Casimir bounds for a Heisenberg magnet on an infinite decorated chain of three sites per cell

Site i has spin sᵢ and spin vector Sᵢ (ħ = 1). H is the sum of h over all shifts of the site numbers by multiples of 3. Enclose the ground-state energy per cell, e₀, for
  (a) h = 5S₁·S₃ + S₂·S₃ + S₂·S₅ + 4S₃·S₆, with spin 2 on site 1; 1 on sites 2 and 3
  (b) h = S₁·S₃ + 3S₂·S₃ + S₂·S₅ + 3S₃·S₆, with all spins 1
  (c) h = 2S₁·S₃ + 3S₂·S₃ + 2S₂·S₅ + 3S₃·S₆, with spin 3/2 on site 1; 1/2 on sites 2 and 3
  (d) h = S₁·S₃ + S₂·S₃ + S₂·S₅ + S₃·S₆, with spin 2 on site 1; 1 on site 2; 3/2 on site 3

Bounds are rounded outwards (lower ones down, upper ones up). Percentages come from the rounded numbers as printed.

(a) Giving each term its own lowest eigenvalue, e₀ ≥ −27. Larger blocks can do better, and the addition of angular momenta solves some of them. Translates of a term count as the same term.

If the spins of two groups of sites add up to p ≥ q, the scalar product of their spin vectors is at least −q(p + 1). Allowing stars (a site with some of its neighbours), write h as the sum of the left sides in
  3S₁·S₃ ≥ −3·1·3 = −9
  (1/2)S₅·(S₂ + S₈) ≥ −(1/2)·1·3 = −3/2
  S₆·(S₃ + S₄ + S₉) ≥ −1·5 = −5
  S₆·(S₃ + S₄ + S₅ + S₉) ≥ −1·6 = −6
The shared terms add up: 3 + 1 + 1 = 5 for S₁·S₃; (1/2)·2 = 1 for S₂·S₅; 1·2 + 1·2 = 4 for S₃·S₆. So e₀ ≥ −43/2 = −21.5. Allowing bipartite blocks (two groups with every bond between them) gains nothing.

For an upper bound, take the state, repeated every six sites, with
  S₁ and S₃ coupled to spin 1 down, with scalar product −3 and ⟨S₁ᶻ⟩ = −3/2, ⟨S₃ᶻ⟩ = 1/2
  S₄ and S₆ coupled to spin 1 up, with scalar product −3 and ⟨S₄ᶻ⟩ = 3/2, ⟨S₆ᶻ⟩ = −1/2
  S₂ᶻ = −1, S₅ᶻ = 1
The moments follow from a rule: if spins p and q are coupled to total spin S with Sᶻ = S, the first has the mean z component [S(S+1) + p(p+1) − q(q+1)]/(2S + 2). A bond between separate factors of the state gives ⟨Sᵢᶻ⟩⟨Sⱼᶻ⟩. Two cells give e₀ ≤ [5·(−3) + (−1)·(1/2) − 1 + 4·(1/2)·(−1/2) + 5·(−3) − 1/2 − 1 + 4·(−1/2)·(1/2)]/2 = −35/2 = −17.5.

Hence −21.5 ≤ e₀ ≤ −17.5, a gap of 23% of the trial energy's depth below the spectrum's mean (at 0).

(b) Term by term, e₀ ≥ −16.

Allowing stars, write h as the sum of the left sides in
  S₂·S₃ ≥ −1·2 = −2
  (1/2)S₅·(S₂ + S₆ + S₈) ≥ −(1/2)·1·4 = −2
  (1/2)S₆·(S₃ + S₅ + S₉) ≥ −2
  S₆·(S₃ + S₄ + S₅ + S₉) ≥ −5
Here 1 + 1/2 + 1/2 + 1 = 3 for S₂·S₃; (1/2)·2 = 1 for S₂·S₅; (1/2)·2 + 1·2 = 3 for S₃·S₆. So e₀ ≥ −11. Allowing bipartite blocks gains nothing.

For an upper bound, take the state, repeated every six sites, with
  S₄ + S₅ + S₉ (spin 3) and S₆ + S₈ (spin 2) coupled to spin 1 up, with scalar product −8 and ⟨S₄ᶻ⟩ = ⟨S₅ᶻ⟩ = ⟨S₉ᶻ⟩ = 2/3, ⟨S₆ᶻ⟩ = ⟨S₈ᶻ⟩ = −1/2
  S₁ᶻ = −1
In a group of sites at its largest spin p, Sᵢ acts as sᵢ/p times the group's spin, and an inner bond gives sᵢsⱼ. Two cells give e₀ ≤ [(−1)·(2/3) + 3·(−4/3) + (−1/2)·(2/3) + 3·(2/3)·(−1/2) − 4/3 + 3·(−4/3) − 4/3 + 3·(−4/3)]/2 = −25/3 ≤ −8.3333.

Hence −11 ≤ e₀ ≤ −8.3333, a gap of 32% of the trial energy's depth below the spectrum's mean (at 0). A ring of 9 sites, which the trial state does not fit, gives −8.305 (uncertified).

(c) Term by term, e₀ ≥ −17/2.

Allowing stars, write h as the sum of the left sides in
  S₅·(S₂ + S₆ + S₈) ≥ −(1/2)·(5/2) = −5/4
  (1/2)S₃·(S₁ + S₂) ≥ −(1/2)·(1/2)·3 = −3/4
  (3/2)S₆·(S₃ + S₄ + S₅ + S₉) ≥ −(3/2)·(1/2)·4 = −3
Here 1·2 = 2 for S₂·S₅; 1 + 1/2 + 3/2 = 3 for S₂·S₃; 1/2 + 3/2 = 2 for S₁·S₃; (3/2)·2 = 3 for S₃·S₆. So e₀ ≥ −5. Allowing bipartite blocks gains nothing.

For an upper bound, take the state, repeated every six sites, with
  S₁ + S₂ (spin 2) and S₃ coupled to spin 3/2 down, with scalar product −3/2 and ⟨S₁ᶻ⟩ = −27/20, ⟨S₂ᶻ⟩ = −9/20, ⟨S₃ᶻ⟩ = 3/10
  S₄ + S₅ (spin 2) and S₆ coupled to spin 3/2 up, with scalar product −3/2 and ⟨S₄ᶻ⟩ = 27/20, ⟨S₅ᶻ⟩ = 9/20, ⟨S₆ᶻ⟩ = −3/10
Two cells give e₀ ≤ [2·(−9/8) + 3·(−3/8) + 2·(−9/20)·(9/20) + 3·(3/10)·(−3/10) + 2·(−9/8) + 3·(−3/8) + 2·(9/20)·(−9/20) + 3·(−3/10)·(3/10)]/2 = −4.05.

Hence −5 ≤ e₀ ≤ −4.05, a gap of 23% of the trial energy's depth below the spectrum's mean (at 0). A ring of 9 sites gives −4.119 (uncertified).

(d) Term by term, e₀ ≥ −51/4.

Allowing stars, write h as the sum of the left sides in
  (1/2)S₁·S₃ ≥ −(1/2)·(3/2)·3 = −9/4
  (1/2)S₅·(S₂ + S₆ + S₈) ≥ −(1/2)·1·(9/2) = −9/4
  (1/2)S₆·(S₃ + S₄ + S₅ + S₉) ≥ −(1/2)·(3/2)·7 = −21/4
Here 1/2 + 1/2 = 1 for S₁·S₃, S₂·S₃; (1/2)·2 = 1 for S₂·S₅, S₃·S₆. So e₀ ≥ −39/4 = −9.75. Allowing bipartite blocks gains nothing.

For an upper bound, take the state, repeated every six sites, with
  S₃ + S₄ + S₅ (spin 9/2) and S₆ coupled to spin 3 down, with scalar product −33/4 and ⟨S₃ᶻ⟩ = −11/8, ⟨S₄ᶻ⟩ = −11/6, ⟨S₅ᶻ⟩ = −11/12, ⟨S₆ᶻ⟩ = 9/8
  S₁ᶻ = 2, S₂ᶻ = 1
Two cells give e₀ ≤ [2·(−11/8) − 11/8 − 11/12 − 11/4 − 11/3 − 11/6 − 11/12 + (9/8)·(−11/8)]/2 = −3025/384 ≤ −7.8776.

Hence −9.75 ≤ e₀ ≤ −7.8776, a gap of 24% of the trial energy's depth below the spectrum's mean (at 0).